Random isotopes in a harmonic simple cubic lattice: the zero-point energy

Atoms of mass 1 on the infinite simple cubic lattice have one displacement x each. A site has 6 neighbours. A bond costs ½K(x_i − x_j)², with K = 1, and each site has a tether x². Independently, with probability 2/3, each atom has its mass multiplied by 9.
Bound the quantum ground-state energy per atom, e, with ħ = 1.

Bounds and ranges, including those in percent, are rounded outwards (lower ends down, upper ends up). Gaps and other percentages come from the printed bounds.

Let ξ = 1 or 1/9 be the factor on an atom's inverse mass, so that ξ_k = ⟨ξᵏ⟩ = 11/27, 83/243, 731/2187, 6563/19683, 59051/177147. With D the force-constant matrix in mass-weighted coordinates, e = ½ tr √D per atom. This is 1.39615 to 1.39616 if every ξ = 1, and 0.46538 to 0.46539 if every ξ = 1/9. It is jointly concave in the ξ's and, as a trace norm, jointly convex in their square roots. By Jensen's inequality, the uniform crystal with ξ = 11/27 gives e ≤ 0.892, and that with ξ = 25/81 = ⟨√ξ⟩² gives e ≥ 0.775. The latter is also the energy of two pure domains, up to rounding.

At most μ₀ = 1 mode per atom can have ω > 0. The moments μ_k = tr Dᵏ per atom are sums over closed walks on the atoms. Staying has the weight 8/m, and stepping along a bond −K/m. Using one atom j times brings a factor ξ_j:
μ₁ = 8ξ₁ = 88/27
μ₂ = 64ξ₂ + 6ξ₁² = 5554/243
μ₃ = 512ξ₃ + 144ξ₁ξ₂ = 418096/2187
μ₄ = 4096ξ₄ + 1536ξ₁ξ₃ + 774ξ₂² + 60ξ₁²ξ₂ + 24ξ₁⁴ ≈ 1669.277
μ₅ = 32768ξ₅ + 15360ξ₁ξ₄ + 15600ξ₂ξ₃ + 1200ξ₁²ξ₃ + 1200ξ₁ξ₂² + 960ξ₁³ξ₂ ≈ 14936.39

Now 2e sums ω over the modes, and μ_k sums ω²ᵏ. By Hölder's inequality, e ≤ ½√(μ₀μ₁) ≤ 0.9027 and e ≥ ½√(μ₁³/μ₂) ≥ 0.6153. Polynomials that are nonnegative for ω ≥ 0 and have no odd power beyond ω, summed over the modes, do better:
(ω − 1)²(ω − 3)²(ω² + 8ω + 19) = ω⁶ − 23ω⁴ + 235ω² − 384ω + 171 ≥ 0, so 768e ≤ 171μ₀ + 235μ₁ − 23μ₂ + μ₃, or e ≤ 0.7844.
ω(ω − 1.5)²(ω − 3)²(44ω³ + 396ω² + 1251ω + 1458) = 44ω⁸ − 1026ω⁶ + 8322.75ω⁴ − 33716.25ω² + 29524.5ω ≥ 0, so 59049e ≥ 33716.25μ₁ − 8322.75μ₂ + 1026μ₃ − 44μ₄, or e ≥ 0.7173.

Such polynomials with n double roots need the moments up to μ_2n, and the best roots are Gauss nodes. The moments are exact, from an expansion in the fluctuations of ξ with the listed number of terms.
n | μ_2n/μ_(2n−1) | terms | e ≥ | e ≤ | gap/upper bound | seconds from n − 1 to n
2 | 8.73 | 478 | 0.720 | 0.784 | 8.2% | 0.003
3 | 9.13 | 4074 | 0.7687 | 0.7785 | 1.3% | 0.009
4 | 9.45 | 32338 | 0.7732 | 0.7778 | 0.59% | 0.05
5 | 9.71 | 248256 | 0.77477 | 0.77721 | 0.31% | 0.5
6 | 9.92 | 1882684 | 0.77643 | 0.77709 | 0.085% | 5
In all, 0.77643 ≤ e ≤ 0.77709.

The random mixture lies 0.10% to 0.19% above two pure domains, so zero-point motion strictly favours demixing. At other probabilities, with n = 5 or the domains for the lower bound:
probability | μ₁ | μ₂ | e ≥ | e ≤ | excess over domains
0.1 | 328/45 | 62.660 | 1.30307 (domains) | 1.30372 | at most 0.050%
0.25 | 56/9 | 4198/81 | 1.16374 | 1.16478 | 0.02% to 0.12%
0.5 | 40/9 | 2774/81 | 0.93076 (domains) | 0.93260 | at most 0.20%
0.75 | 8/3 | 466/27 | 0.69807 (domains) | 0.69938 | at most 0.19%
0.9 | 1.6 | 1654/225 | 0.55845 (domains) | 0.55914 | at most 0.13%